A moment hierarchy for spins 1 on a polyhedron of 2 triangles, 6 quadrilaterals and 3 hexagons

All 15 sites have spin s = 1. H = Σ J Sᵢ·Sⱼ over 24 bonds:
J = 1 on the path 1–2–…–15, 1–3, 1–10, 2–7, 4–12, 5–13, 6–14, 8–14, 9–15, 11–15, 13–15
It has 1.4×10⁷ states and 6 site symmetries. Enclose its ground-state energy E₀.

Bounds are rounded outwards (lower ones down, upper ones up). Gaps and percentages come from the printed bounds.

Luttinger–Tisza. As a matrix, J + diag(μ) ⪰ 0 for μ = 2 on {1,2,3}, 2.93 on {4,7,10,13,14,15} and 2.8 on {5,6,8,9,11,12}. Then H + ½Σ μSᵢ² is a sum of squares, and E₀ ≥ −½Σ μ s(s+1) = −½(3×2×2 + 6×2.93×2 + 6×2.8×2) ≥ −40.380. With s² instead, unentangled states have ⟨H⟩ ≥ −20.190.

Or split H into solvable pieces and their symmetry images, and add up the minima. S(A) sums the spins on the sites A:
  0.5 S₁₃·S(5,12,14,15) ≥ −0.5×1×(4 + 1) = −2.5; likewise S₁₄·S(6,8,13,15) and S₁₅·S(9,11,13,14)
  0.5 S₁·S(2,3,10) ≥ −0.5×1×(3 + 1) = −2; likewise S₂·S(1,3,7) and S₃·S(1,2,4)
  0.5 S₄·S(3,5,12) ≥ −0.5×1×(3 + 1) = −2; likewise S₇·S(2,6,8) and S₁₀·S(1,9,11)
  0.5 S₅·S(4,6,13) ≥ −0.5×1×(3 + 1) = −2 [6 images]
Pairs in several pieces get their full J: 2×0.5 = 1 on 1–2, 1–10, 4–5, 5–6, 5–13, 13–14 (and pairs equivalent by symmetry). So E₀ ≥ −3×2.5 − 3×2 − 3×2 − 6×2 = −31.5. Luttinger–Tisza's optimum would make 0.5 S₄·S(3,5,12) ≈ −2.93, below its minimum.

From above, couple spins of sizes a and b to c (a ⊗ b → c), step by step. In a coupled state Sᵢ acts as gᵢS(A) (projection theorem), with g = 1 at first. Joining A to B adds the energy K times the product S(A)·S(B), where K = Σ J gᵢgⱼ over the bonds between them:
  Align S(1,9,11) to 3: g = 1/3.
  Align S(2,6,8) to 3: g = 1/3.
  Align S(3,5,12) to 3: g = 1/3.
  Align S(4,13) to 2: g = 1/2.
  Align S(7,14) to 2: g = 1/2.
  Align S(10,15) to 2: g = 1/2.
  S(2,6,8) with S(7,14), 3 ⊗ 2 → 1: product (2 − 12 − 6)/2 = −8, K = 5×1×(1/3)×(1/2) = 5/6, energy −20/3; g scales by (12 − 8)/2 = 2 and −1.
  S(3,5,12) with S(4,13), 3 ⊗ 2 → 1: product (2 − 12 − 6)/2 = −8, K = 5×1×(1/3)×(1/2) = 5/6, energy −20/3; g scales by (12 − 8)/2 = 2 and −1.
  S(2,6,7,8,14) with S(3,4,5,12,13), 1 ⊗ 1 → 1: product (2 − 2 − 2)/2 = −1, K = 2×1×(2/3)×(2/3) + 1×(−1/2)×(−1/2) = 41/36, energy −41/36; g scales by 1/2 and 1/2.
  S(2…8,12,13,14) with S(10,15), 1 ⊗ 2 → 3: product (12 − 2 − 6)/2 = 2, K = 2×1×(−1/4)×(1/2) = −0.25, energy −0.5; g scales by (2 + 2)/12 = 1/3 and 2/3.
  S(1,9,11) with S(2…8,10,12,13,14,15), 3 ⊗ 3 → 0: product (0 − 12 − 12)/2 = −12, K = 4×1×(1/9)×(1/3) + 5×1×(1/3)×(1/3) = 19/27, energy −76/9.
So E₀ ≤ −2×20/3 − 41/36 − 0.5 − 76/9 = −281/12, with S = 0.

Matrix-product states of spin 0 keeping 10, 30, 100 and 300 multiplets (5 s) certify E₀ ≤ −25.738, −26.265, −26.326 and −26.327. From below, minimize ⟨H⟩ over moments that obey ⟨O†O⟩ ≥ 0 for O in a growing span of operators, and two commutator conditions that any ground state meets. Quadratics are Sᵢ·Sⱼ, Sᵢ×Sⱼ and the symmetric traceless tensors SᵢᵃSⱼᵇ (also with i = j). Gaps are relative to the best trial energy, −26.327:
  the identity and the 15 spins, which is Luttinger–Tisza with the best μ (22 moments, <0.1 s): E₀ ≥ −40.379, gap 53%
  + quadratics on the 24 bonds (232 moments, 0.1 s): E₀ ≥ −27.511, gap 4.5%
  + quadratics on 60 pairs within distance 2 (760 moments, 0.7 s): E₀ ≥ −27.214, gap 3.4%
  + quadratics on all 105 pairs (996 moments, 3 s): E₀ ≥ −27.066, gap 2.8%
  + ⟨[H, Sᵢ·Sⱼ×Sₖ]⟩ = 0 (996 moments, 2 s): E₀ ≥ −27.038, gap 2.7%
  + ⟨[O†, [H, O]]⟩ ≥ 0 (996 moments, 8 s): E₀ ≥ −26.890, gap 2.1%
  + Sᵢ(Sⱼ·Sₖ) and Sᵢ·Sⱼ×Sₖ on connected sites (4016 moments, 41 s): E₀ ≥ −26.545, gap 0.83%
So −1.7697 ≤ E₀/15 ≤ −1.7551. Entanglement gains at least −20.19 + 26.327 = 6.137, and the enclosure's width, 0.218, is 3.6% of that.

The quadratics gain 13.313 in reaching −27.066. That bound falls to −28.024 (7% of the gain lost) without Sᵢ·Sⱼ, falls to −32.401 (40% of the gain lost) without Sᵢ×Sⱼ and falls to −27.094 (under 1% of the gain lost) without the tensors.

Uncertified mean ⟨Sᵢ·Sⱼ⟩ in the last relaxation (trial state in brackets), for 42 of the 105 pairs:
  distance 1: −0.758 (−0.737) on 3 pairs like 1–2, −1.306 (−1.305) on 3 pairs like 1–10, −1.226 (−1.223) on 6 pairs like 4–5, −1.124 (−1.101) on 3 pairs like 5–6, −1.289 (−1.285) on 6 pairs like 5–13, −0.629 (−0.617) on 3 pairs like 13–14
  distance 2: 0.444 (0.441) on 6 pairs like 1–4
  distance 3: −0.224 (−0.228) on 6 pairs like 1–5
  distance 4: 0.380 (0.382) on 6 pairs like 1–13
The pieces' gap of 20% arises as the trial state's unrounded correlations give 0.5 S₁₃·S(5,12,14,15) ≈ −1.90 against −2.5, 0.5 S₁·S(2,3,10) ≈ −1.39 against −2, 0.5 S₄·S(3,5,12) ≈ −1.88 against −2 and 0.5 S₅·S(4,6,13) ≈ −1.80 against −2.

With ⟨H⟩ at most the trial energy, quadratics and commutators certify that in any ground state ⟨Sᵢ·Sⱼ⟩, averaged over the 3 pairs like 13–14, is in [−0.764, −0.434], out of [−2, 1]. Likewise S(S+1) ≤ 3.2, so the total spin is at most 1.